Spectral gap of a quantum graph with eight vertices and 15 wires

The wires are AB, AC, AD, AG, BC, BD, CF, CH, DE, DF, DH, EF, EG, EH, FG of length 1. The Hamiltonian is −d²/dx², with ψ continuous and outgoing slopes that add up to zero at each vertex, so λ₁ = 0. Bound the gap λ₂. Does deleting a wire raise it or lower it?

Bounds are rounded outwards (lower ones down, upper ones up). Percentages and ratios come from the printed bounds.

No single cut disconnects the graph, so rearrangement compares it with a ring of the same length 15: λ₂ ≥ 4π²/225 ≥ 0.175.

From above, take ψ linear on each wire, with A = 7, B = 11, C = 6, D = 0, E = −9, F = −6, G = −7, H = −2.

wire | ℓ | ∫ψ′² | ∫ψ | ∫ψ²
AB | 1 | 16 | 9 | 247/3
AC | 1 | 1 | 13/2 | 127/3
AD | 1 | 49 | 7/2 | 49/3
AG | 1 | 196 | 0 | 49/3
BC | 1 | 25 | 17/2 | 223/3
BD | 1 | 121 | 11/2 | 121/3
CF | 1 | 144 | 0 | 12
CH | 1 | 64 | 2 | 28/3
DE | 1 | 81 | −9/2 | 27
DF | 1 | 36 | −3 | 12
DH | 1 | 4 | −1 | 4/3
EF | 1 | 9 | −15/2 | 57
EG | 1 | 4 | −8 | 193/3
EH | 1 | 49 | −11/2 | 103/3
FG | 1 | 1 | −13/2 | 127/3
all | 15 | 800 | −1 | 1595/3

With its mean removed, λ₂ ≤ 800/(1595/3 − (−1)²/15) = 2000/1329 ≤ 1.505.

On all such functions, ∫ψ′² − 1.5∫ψ² has the diagonal (2, 1.5, 2, 2.5, 2, 2, 1.5, 1.5) and the off-diagonals −1.25 for ℓ = 1. Of its pivots 2.00, 0.719, −4.52, 5.38, 1.71, 1.55, 0.107, 0.257, one is negative, so these functions' gap exceeds 1.5. The rest of a general ψ vanishes at the vertices, adds its energy without a cross term, and costs at least π². By Cauchy–Schwarz, 1/λ₂ ≤ 1/1.5 + 1/π², so λ₂ ≥ 1.302. Dividing the wires into equal elements, the same two arguments give:

length | nodes | lower | upper | width/upper | time
1 | 8 | 1.30 | 1.51 | 14% | 2 ms
1/2 | 23 | 1.337 | 1.385 | 3.5% | 2 ms
1/4 | 53 | 1.344 | 1.356 | 0.88% | 4 ms
1/8 | 113 | 1.3455 | 1.3485 | 0.22% | 8 ms

On a wire of length ℓ, a solution of energy k² is fixed by its end values, which allows an exact count. The number of levels below k² is Σ⌊kℓ/π⌋ plus the number of negative Gaussian pivots of the vertex matrix with diagonal Σ cot kℓ and off-diagonals −1/sin kℓ.

Here every kℓ is below π, so only the pivots count.

k | pivots, A to H | count
1.1602 | 1.74, 0.623, −3.99, 4.68, 1.49, 1.35, 0.076, 0.0057 | 1
1.1603 | 1.74, 0.622, −4.00, 4.68, 1.49, 1.34, 0.074, −0.024 | 2

The count alone gives 1.34606 ≤ λ₂ ≤ 1.34630, and its lower bound is 7.7 times the first one.

Deleting a wire removes both a connection and some length. The same count is repeated for each wire.

deleted | trial ψ at its vertices | new λ₂ ≥ | new λ₂ ≤ | change of midpoint
AG | 7, −7 | 0.93860 | 0.93861 | −30%
CF | 6, −6 | 1.0162 | 1.0163 | −25%
BD | 11, 0 | 1.1203 | 1.1204 | −17%
DE | 0, −9 | 1.1736 | 1.1737 | −13%
CH | 6, −2 | 1.0867 | 1.0868 | −19%
AD | 7, 0 | 1.2279 | 1.2280 | −8.8%
EH | −9, −2 | 1.1583 | 1.1584 | −14%
DF | 0, −6 | 1.2310 | 1.2311 | −8.6%
BC | 11, 6 | 1.3761 | 1.3762 | +2.2%
AB | 7, 11 | 1.4125 | 1.4126 | +4.9%
EF | −9, −6 | 1.4157 | 1.4158 | +5.2%
DH | 0, −2 | 1.3209 | 1.3210 | −1.9%
EG | −9, −7 | 1.2949 | 1.2950 | −3.8%
AC | 7, 6 | 1.4365 | 1.4366 | +6.7%
FG | −6, −7 | 1.4153 | 1.4154 | +5.1%

Among these, the largest rise is 6.7%, for AC, and the largest fall is 30%, for AG.